Sum-rule bounds on the polarizability of GeCl₂

GeCl₂ lies in the yz plane, with z pointing from Ge along the bisector of its two equal bonds. It has Ge–Cl = 2.21 Å and ∠ClGeCl = 101°. Ĥ is the Coulomb Hamiltonian of 8 electrons (58 more are frozen) in 8 orbitals: 5b₁² 3a₂² 10b₂² 15a₁² of Hartree–Fock (RHF) in aug-cc-pVDZ, and the 4 virtual combinations spanning their coupled response to an electric field along y. Its rounded integrals define a finite-basis problem, not the continuum one. Energies are in Eh, with totals counted from E(RHF) = −2994.440 Eh. The Fock levels are 5b₁ −0.488 (91% on Cl), 3a₂ −0.462 (100% on Cl), 10b₂ −0.451 (100% on Cl), 15a₁ −0.392 (53% on Ge), v₁ 0.097, v₂ 0.105, v₃ 0.206 and v₄ 0.377. Percentages are uncertified weights of orbitals on sets of like atoms and, below, of vectors in excitations i → a of the RHF determinant (only the largest are listed).

ψ is the lowest of 468 ¹A₁ states (in C₂v). An excited state n, at ω above it, has strength s = |⟨n|Y|ψ⟩|², where Y sums the electrons' coordinates. Bound α_yy = 2Σs/ω in atomic units, from the sums m_k = Σsωᵏ, which are expectation values in ψ, and a sharp floor under ω. Bounds are rounded outwards. Widths are taken from the printed bounds; other table entries, intermediate steps and diagnostics use unrounded values.

Y takes ψ into 432 excited ¹B₂ states, as 37% 15a₁ → v₂, 32% 10b₂ → v₃ and 22% 3a₂ → v₁. The lowest (81% 15a₁ → v₂) has ω ≥ Δ = 0.299. Both ψ and Δ come from an untimed diagonalization, and are then verified. The sums are m₀ = 10.9266, m₁ = 4.51110, m₂ = 1.95871 and m₃ = 0.917626. Putting every ω at Δ gives Unsöld's α_yy ≤ 2m₀/Δ = 21.853/0.299 ≈ 73.1. The mean is a₁ = m₁/m₀ = 0.41285, so by convexity α_yy ≥ 21.853/0.41285 ≈ 52.9. With the variance b₁² = m₂/m₀ − a₁² ≈ 0.00881, the worst case is a 2×2 matrix with elements a₁, b₁ and a* that has one level at Δ. That needs a* = 0.299 + 0.00881/(0.41285 − 0.299) ≈ 0.3764, so α_yy ≤ 21.853/(0.41285 − 0.00881/0.3764) ≈ 56.2. From m₃ the true element is a₂ ≈ 0.7188, and 21.853/(0.41285 − 0.00881/0.7188) ≈ 54.55 is a lower bound again. In general the sums through m_2k fix k Lanczos steps, and α_yy = 2m₀/(a₁ − b₁²/(a₂ − b₂²/…)). As the derivatives of 1/ω alternate in sign, this is too low when cut off after a_k (Gauss), and too high when closed by the a* that puts a pole at Δ (Radau):
k | a_k | b_k | a* | α_yy ≥ | ≤ | width/middle
1 | 0.4129 | 0.09388 | 0.3764 | 52.9 | 56.2 | 6.0%
2 | 0.7188 | 0.4409 | 0.8667 | 54.55 | 55.33 | 1.4%
3 | 1.287 | 0.4450 | 0.7703 | 55.00 | 55.16 | 0.29%
4 | 1.341 | 0.6274 | 0.9888 | 55.076 | 55.118 | 0.076%
5 | 1.576 | 0.5901 | 0.8919 | 55.0983 | 55.1083 | 0.018%

The 5 steps take 2 ms. At k = 2, Gauss puts the rounded strengths 10.12 at 0.386 and 0.81 at 0.745, and Radau 3.25 at 0.299, 7.61 at 0.455 and 0.06 at 1.244. The uncertified spectrum's main lines are 1.04 at 0.300 (81% 15a₁ → v₂), 3.32 at 0.336 (74% 3a₂ → v₁) and 5.98 at 0.449 (93% 10b₂ → v₃). Radau's pole at Δ gives 39% of its bound, but the real level only 13% of α_yy. The upper side has 28% of the unrounded slack. The oscillator strengths sum to 2m₁ = 9.02, against 8 active electrons, and Kirkwood's continuum formula 4m₀²/8 = 59.70 is no lower bound here: it exceeds the upper one.

For comparison, coupled Hartree–Fock with all electrons and all of aug-cc-pVDZ gives α_yy = 71.8 (uncertified). At a frequency ν < 0.299, 2/ω becomes 1/(ω − ν) + 1/(ω + ν). At k = 5, the ν² coefficient of α_yy lies in [387.4, 389.2], and α_yy(ν) in:
ν | k = 1 | k = 2 | k = 5
0.09 | [55.5, 60.0] | [57.5, 58.9] | [58.450, 58.480]
0.18 | [65.3, 77.1] | [69.2, 73.9] | [72.05, 72.36]
0.27 | [92.4, 198.4] | [104, 170] | [128, 146]